⁵³Fe in the d3/2–f7/2 shell model with a Gaussian force

⁵³Fe is modelled as ten protons and eleven neutrons outside an inert ³²S core, in the finite basis of the orbits 0d3/2 and 0f7/2 at ε = 0 and 2.9 MeV. They interact only through the force v exp(−r₁₂²/(0.6 b)²), for oscillator orbitals of length b, with v = −72, −48, −12 and 30 MeV in triplet-even, singlet-even, triplet-odd and singlet-odd states. Bound the ground-state energy E, the lowest of 90 levels.

Bounds are rounded outwards (lower ones down, upper ones up). Gaps come from the printed numbers.

Diagonal elements of the interaction V, in MeV:
d3/2–d3/2, J = 0…3: −1.19, −0.95, −0.30, −1.35
d3/2–f7/2, J = 2…5: −2.17, −0.87, −0.53, −1.29 (T = 0) and −0.15, −0.25, −0.05, −0.74 (T = 1)
f7/2–f7/2, J = 0…7: −1.48, −0.89, −0.48, −0.54, −0.25, −0.61, −0.17, −1.36
Between J = 0 pairs in d3/2, f7/2, V ≈ [−1.19, −1.04; −1.04, −1.48].

Average over all determinants of protons (d3/2)⁴ (f7/2)⁶, neutrons (d3/2)⁴ (f7/2)⁷. Pair counts times means of the unrounded V, isospin 0 then 1, are 10·(−1.2276) + 18·(−0.4466) for d3/2–d3/2, 26·(−1.1210) + 78·(−0.3466) for d3/2–f7/2 and 23.625·(−0.9313) + 54.375·(−0.2963) for f7/2–f7/2. With Σε = 37.7, this centroid gives E ≤ −76.90.

H is the sum over 210 pairs of V + (ε₁ + ε₂)/20, whose lowest eigenvalues, with their (J, T), are at least −2.230 (0⁺, 1), −2.025 (2⁻, 0), −1.825 (1⁺, 0), −1.469 (3⁺, 0) and −1.143 (5⁻, 0). So E ≥ 210·(−2.230) ≥ −468.30. By Sasaki's bound one pair state holds at most (21 − 1)/2 = 10 pairs, so filling the multiplets gives E ≥ 30·(−2.230) + 50·(−2.025) + 30·(−1.825) + 70·(−1.469) + 30·(−1.143) ≥ −360.02.

Minimizing ⟨H⟩ over two-body density matrices that obey necessary conditions gives a lower bound. Coupled to good angular momentum, the matrix has 24 entries, with ⟨T²⟩ ≥ 3/4. D, Q and G require ⟨O†O⟩ ≥ 0 for O = aa, a†a† and a†a, and T1 and T2 require ⟨O†O + OO†⟩ ≥ 0 for a†a†a† and a†a†a, in blocks labelled by the rank, parity and isospin of O. Where a row's optimum clearly violates a block not yet imposed, one is named.
conditions | blocks, largest size | E ≥ | gap | violated eigenvalue | time
D | 16, 2 | −468.25 | 20497% | G(1⁺, 0): −25 | 20 ms
DQ | 32, 2 | −80.35 | 82% | G(1⁺, 0): −0.18 | 30 ms
DG | 40, 2 | −81.19 | 126% | Q(5⁺, 0): −0.16 | 40 ms
DQG | 56, 2 | −79.74 | 49% | T2(7/2⁻, 1/2): −0.077 | 50 ms
+T1 | 89, 7 | −79.74 | 49% | T2(7/2⁻, 1/2): −0.077 | 80 ms
+T2 | 128, 20 | −79.45 | 34% | – | 0.2 s
From above, Hartree–Fock (0.1 s) gives −78.07 and diagonalization in the better parity sector (44 states, 50 ms) gives −78.80. So −79.45 ≤ E ≤ −78.80 MeV, with the lower bound from the +T2 row, whose own certificate isn't printed. Gaps to that upper bound are shares of 1.90 MeV, the trial state's gain below the centroid.

In the trial state, the DQG certificate's squares make up its gap of 0.94 MeV (Q 67%, G 33%). Of its 24 G blocks, these matter most. Listed, from unrounded values, are the lowest eigenvalue at the DQ optimum, the MeV lost if the block is dropped, its squares' value in the trial state, and the main transitions in its leading square.
block | eigenvalue | loss | value | transitions
(4⁻, 0) | −0.03 | 0.012 | 0.05 | 97% f7/2→d3/2
(1⁺, 0) | −0.18 | 0.011 | 0.003 | 100% d3/2→d3/2
(1⁺, 1) | 0.004 | 0.010 | 0.09 | 94% f7/2→f7/2, 6% d3/2→d3/2
(5⁺, 0) | −0.18 | 0.0087 | 0.15 | 100% f7/2→f7/2
(5⁻, 0) | −0.03 | 0.0073 | 0.01 | 97% f7/2→d3/2

The orbits' occupations (uncertified), and the number of pairs in the fullest J = 0 isotriplet, with I the total spin:
optimum | d3/2 | f7/2 | pairs | ⟨I²⟩
DQ | 7.90 | 13.10 | 4.97 | −46.0
DQG | 7.96 | 13.04 | 3.45 | 30.1
+T1 | 7.96 | 13.04 | 3.45 | 30.1
+T2 | 7.95 | 13.05 | 3.28 | 19.1
Hartree–Fock | 8.00 | 13.00 | 3.00 | 22.8
diagonalization | 7.97 | 13.03 | 3.05 | 15.8

Neighbouring nuclei, with the same H, have these two lower bounds and upper bound:
nucleus | DQG | +T2, proton number fixed exactly | E ≤
⁵¹Fe | −68.25 | −67.14 | −66.21
⁵²Fe | −74.32 | −73.69 | −73.58
⁵³Fe | −79.74 | −78.99 | −78.80
For ⁵³Fe itself, fixing the proton number sharpens the result to E ≥ −78.99 MeV. Removing a neutron from ⁵³Fe changes E by 5.11 to 5.41 MeV.